A dilute three-dimensional Bose gas with three repulsive steps

Spinless bosons fill space, with ħ = mass = 1 and a pair potential v(r) that is 9 up to r = 0.6, 2.25 up to r = 0.9, 0.25 up to r = 1 and 0 beyond. We bound the ground-state energy per particle, e, in the thermodynamic limit, at the densities n = 0.0005, n = 0.000005, n = 2×10⁻¹⁰ and n = 5×10⁻¹⁵.

Bounds on e are rounded outwards (lower ones down, upper ones up), and the gaps between them come from the printed numbers. Each k² is rounded down.

Solve ∇²f = vf outwards, with sinh(κr)/r and cosh(κr)/r, κ = √v: κ = 3 gives f′/f = 1.502 at r = 0.6, κ = 1.5 gives f′/f = 0.8989 at r = 0.9 and κ = 0.5 gives f′/f = 0.6947 at r = 1. Matching 1 − a/r gives the scattering length a = 0.6947/1.6947 = 0.4099. Energies marked * are in units of the dilute limit, 2πna. The mean field would give e* ≤ 2.575.

Dyson's lemma. If −∇²f + vf = k²f has f > 0 and f′ ≥ 0 up to R, then integrating along rays in the other particles' Voronoi cells gives H ≥ k²X/2, where X counts the particles with a neighbour within R. The others form a packing, so their share is at most √2/(nR³) (Hales), and e ≥ k²(1 − share)/2.

From above, take such an f with f′(b) just above 0, scaled to 1 from b on. Its product over pairs has e = (n/2)∫g(v − ½∇²ln f) (Jackson–Feenberg). The bracket is nonnegative, and as f ≤ 1 the pair distribution obeys g ≤ f²/(1 − h)², with h = n∫(1 − f²). So e ≤ e₂/(1 − h)², where e₂ = (n/2)∫(f′² + vf²).

Quantity | n = 0.0005 | n = 0.000005 | n = 2×10⁻¹⁰ | n = 5×10⁻¹⁵
na³ | 0.0000344 | 3.44×10⁻⁷ | 1.38×10⁻¹¹ | 3.44×10⁻¹⁶
R | 17 | 85 | 2600 | 88000
k² | 0.000261 | 0.00000201 | 6.99×10⁻¹¹ | 1.8×10⁻¹⁵
packed share | 0.576 | 0.461 | 0.402 | 0.415
e* ≥ | 0.0429 | 0.0420 | 0.0405 | 0.0408
b | 6 | 30 | 800 | 30000
h | 0.01916 | 0.00467 | 0.000132 | 4.64×10⁻⁶
e₂* | 1.08813 | 1.0166 | 1.0006 | 1.0000
e* ≤ | 1.1311 | 1.0262 | 1.0009 | 1.0001

Cells (Lieb–Yngvason). In Neumann cells of side ℓ, keep a share η of the kinetic energy, with gap Δ = ηπ²/(2ℓ²), and turn the rest into UX, with U = (1 − η)k²/2. In the constant state |0⟩ of p particles, let q be the chance that a pair is within R, and q₀ ≤ 1 its value without walls. Then ⟨X⟩ ≥ x = p(q/q₀)(1 − (1 − q₀)^(p−1)), and counting pairs gives ⟨X²⟩/⟨X⟩ ≤ w = min(p, p(p − 1)q[2 + (p − 2)(4q₀ + (p − 3)q)]/x). Since X ≥ X|0⟩⟨0|X/⟨X⟩, the cell's energy Eₚ is at least the smaller root of E² − (Δ + Uw)E + ΔUx, and E₁ = 0. If Eₚ ≥ μp − c up to a p at which Eₚ ≥ μp, superadditivity extends that to all p, and e ≥ μ − c/(nℓ³). The tables show a few p, and their x, w and Eₚ* use unrounded inputs.

n = 0.0005: ℓ = 16, R = 6.8, k² = 0.00437 and η = 0.38 give Δ* = 5.69, U* = 1.05 and q = 0.1890. Take μ* = 0.2935.
p | 2 | 4 | 6
x | 0.3780 | 1.617 | 3.020
w | 2.000 | 4.000 | 6.000
Eₚ* | 0.3020 | 1.100 | 1.766
Eₚ* − μ*p | −0.285 | −0.074 | 0.005
The worst of all p ≤ 6 is p = 1, so e* ≥ 0.2935 − 0.2935/2.048, which certifies 0.150.

n = 0.000005: ℓ = 84, R = 26, k² = 0.0000719 and η = 0.26 give Δ* = 14.1, U* = 2.07 and q = 0.08536. Take μ* = 0.4636.
p | 2 | 7 | 11
x | 0.1707 | 2.640 | 5.553
w | 2.000 | 7.000 | 11.00
Eₚ* | 0.2770 | 3.012 | 5.103
Eₚ* − μ*p | −0.6502 | −0.2332 | 0.0034
The worst of all p ≤ 11 is p = 2, so e* ≥ 0.4636 − 0.6502/2.96352, which certifies 0.244.

n = 2×10⁻¹⁰: ℓ = 3900, R = 530, k² = 8.27×10⁻⁹ and η = 0.16 give Δ* = 101, U* = 6.74 and q = 0.008979. Take μ* = 1.033.
p | 2 | 5 | 11 | 22 | 33
x | 0.01796 | 0.1768 | 0.9422 | 3.740 | 8.087
w | 2.000 | 2.215 | 3.171 | 6.936 | 13.66
Eₚ* | 0.1069 | 1.048 | 5.488 | 19.91 | 34.75
Eₚ* − μ*p | −1.9591 | −4.117 | −5.875 | −2.816 | 0.661
The worst of all p ≤ 33 is p = 11, so e* ≥ 1.033 − 5.875/11.8638, which certifies 0.537.

n = 5×10⁻¹⁵: ℓ = 200000, R = 14000, k² = 4.48×10⁻¹³ and η = 0.063 give Δ* = 604, U* = 16.3 and q = 0.001326. Take μ* = 1.530.
p | 2 | 20 | 40 | 93 | 145
x | 0.002653 | 0.4975 | 2.014 | 10.64 | 25.03
w | 2.000 | 2.542 | 4.196 | 14.28 | 32.92
Eₚ* | 0.04102 | 7.679 | 30.90 | 153.2 | 289.5
Eₚ* − μ*p | −3.01898 | −22.921 | −30.3 | 10.91 | 67.65
The worst of all p ≤ 145 is p = 40, so e* ≥ 1.530 − 30.3/40, which certifies 0.772.

Result | n = 0.0005 | n = 0.000005 | n = 2×10⁻¹⁰ | n = 5×10⁻¹⁵
e* ≥, cells reoptimized for Temple's Ux(Δ − Uw)/(Δ − Ux) | 0.123 | 0.215 | 0.522 | 0.769
best gap/upper bound | 87% | 76% | 46% | 23%